Casimir inequalities for a spin-(½, 1, 3/2, ½) Heisenberg strip with four sites and two squares per cell

Each cell n ∈ ℤ has spins aₙ, bₙ, cₙ and dₙ of lengths ½, 1, 3/2 and ½ (ħ = 1), and

H = Σₙ [aₙ·bₙ + bₙ·dₙ + aₙ·cₙ + cₙ·dₙ + bₙ·bₙ₊₁ + dₙ·aₙ₊₁].

Bound the ground-state energy per cell, e, in exact rationals by adding angular momenta.

Bounds are rounded outwards (lower ones down, upper ones up), but a fraction's decimal after ≈ is rounded to the nearest. The gap and percentages come from the printed bounds.

Averaged over n, let x = ⟨aₙ·bₙ + bₙ·dₙ⟩/2, y = ⟨aₙ·cₙ + cₙ·dₙ⟩/2, z = ⟨bₙ·bₙ₊₁⟩ and u = ⟨dₙ·aₙ₊₁⟩, so that e = 2x + 2y + z + u. A block here is two groups of spins, with one coupling inside each and one between them. The pairs in a group of total length A add up to [A(A + 1) − Σs(s + 1)]/2, and groups of lengths A ≥ B have a scalar product in [−B(A + 1), AB]. A block's lowest level, averaged over its images under the lattice's symmetries, is a linear inequality on the means, and a linear program combines these.

Single bonds give x ≥ −1, y ≥ −5/4, z ≥ −2 and u ≥ −3/4, so e ≥ −2 − 5/2 − 2 − 3/4 = −29/4 = −7.25.

Blocks of three spins:
- a₁·(b₁ + c₁) ≥ −½×(5/2 + 1), so x + y ≥ −7/4 (the last optimum had −9/4).
- a₂·(d₁ + b₂) ≥ −½×(3/2 + 1), so x + u ≥ −5/4 (was −7/4).
- d₁·(c₁ + a₂) ≥ −½×(2 + 1), so y + u ≥ −3/2 (was −2).
- b₂·(b₁ + b₃) ≥ −1×(2 + 1), so z ≥ −3/2 (was −2).
Then e = (3/2)(x + y) + (1/2)(x + u) + (1/2)(y + u) + z ≥ −21/8 − 5/8 − 3/4 − 3/2 = −11/2 = −5.5. An optimal point is x = −3/4, y = −1, z = −3/2, u = −1/2.

Blocks of four spins:
- d₁·(b₁ + c₁ + a₂) ≥ −½×(3 + 1), so x + y + u ≥ −2 (was −9/4).
- b₂·(b₁ + a₂ + b₃) ≥ −1×(5/2 + 1), so x + 2z ≥ −7/2 (was −15/4).
Then e = (x + y) + (1/2)(x + y + u) + (1/2)(x + 2z) + (1/2)(y + u) ≥ −7/4 − 1 − 7/4 − 3/4 = −21/4 = −5.25. An optimal point is x = −1/2, y = −5/4, z = −3/2, u = −1/4. Such blocks of five or six gain nothing in x, y, z and u alone.

All two-group blocks of up to six among nine consecutive spins (ordered a₁, b₁, c₁, d₁, a₂, …), with 21 unknowns, stay at −21/4.

From above, take products of blocks in which two groups at full length are coupled to their least total spin. The projection theorem gives the moments, and a bond between blocks has their product. Periods of 1 and 2 cells were searched.
- Single spins, repeated every two cells: point a₁, d₁, b₂, c₂ up and b₁, c₁, a₂, d₂ down. Then x = −1/2, y = −3/4, z = −1 and u = −1/4, so e ≤ −15/4 = −3.75.
- Pairs, repeated every two cells: couple c₁ with a₁ to total spin 1, pointing up, so that ⟨a₁·c₁⟩ = −5/4, ⟨cᶻ₁⟩ = 5/4 and ⟨aᶻ₁⟩ = −1/4; likewise c₂ with d₂, pointing down; point b₁, a₂ up and d₁, b₂ down. Then x = (−2×1/4 − 2×1/2)/4 = −3/8, y = (−2×5/8 − 2×5/4)/4 = −15/16, z = −1 and u = (−1/4 − 1/16)/2 = −5/32, so e ≤ −121/32 ≈ −3.7813.
- Up to five spins, repeated every two cells: couple b₁ + c₁ (spin 5/2) with a₁ + d₁ (spin 1) to total spin 3/2, pointing up, so that, for example, ⟨a₁·b₁⟩ = −7/10, ⟨a₁·c₁⟩ = −21/20, ⟨bᶻ₁⟩ = 21/25, ⟨cᶻ₁⟩ = 63/50 and ⟨aᶻ₁⟩ = −3/10; likewise b₂ + c₂ with a₂ + d₂, pointing down. Then x = −7/10, y = −21/20, z = −441/625 and u = −9/100, so e ≤ −10739/2500 = −4.2956.

Numerically, locally translation-invariant density matrices on 9 spins certify e ≥ −5.192 (3 s for the best cluster tried), and a matrix-product state of bond dimension 32 certifies e ≤ −4.785 (2 s). The gap between the rational bounds −21/4 and −10739/2500 is 0.954, about 20% of |e| ≈ 4.785.

The matrix-product state has x = −0.567, y = −1.094, z = −1.227 and u = −0.236 (uncertified). Its excess over −21/4, which includes its own error, is the sum of each inequality's slack times its multiplier:

inequality | slack | multiplier | product
x + y ≥ −7/4 | 0.089 | 1 | 0.089
x + y + u ≥ −2 | 0.103 | 1/2 | 0.052
x + 2z ≥ −7/2 | 0.479 | 1/2 | 0.240
y + u ≥ −3/2 | 0.170 | 1/2 | 0.085

These products, from the rounded means, add up to 0.466.

With coupling J on the u bonds, e = 2x + 2y + z + Ju. The inequalities above give:

J | optimal x, y, z, u | e ≥
0 to 2 | −1/2, −5/4, −3/2, −1/4 | −5 − (1/4)J
2 to 4 | −1/2, −3/4, −3/2, −3/4 | −4 − (3/4)J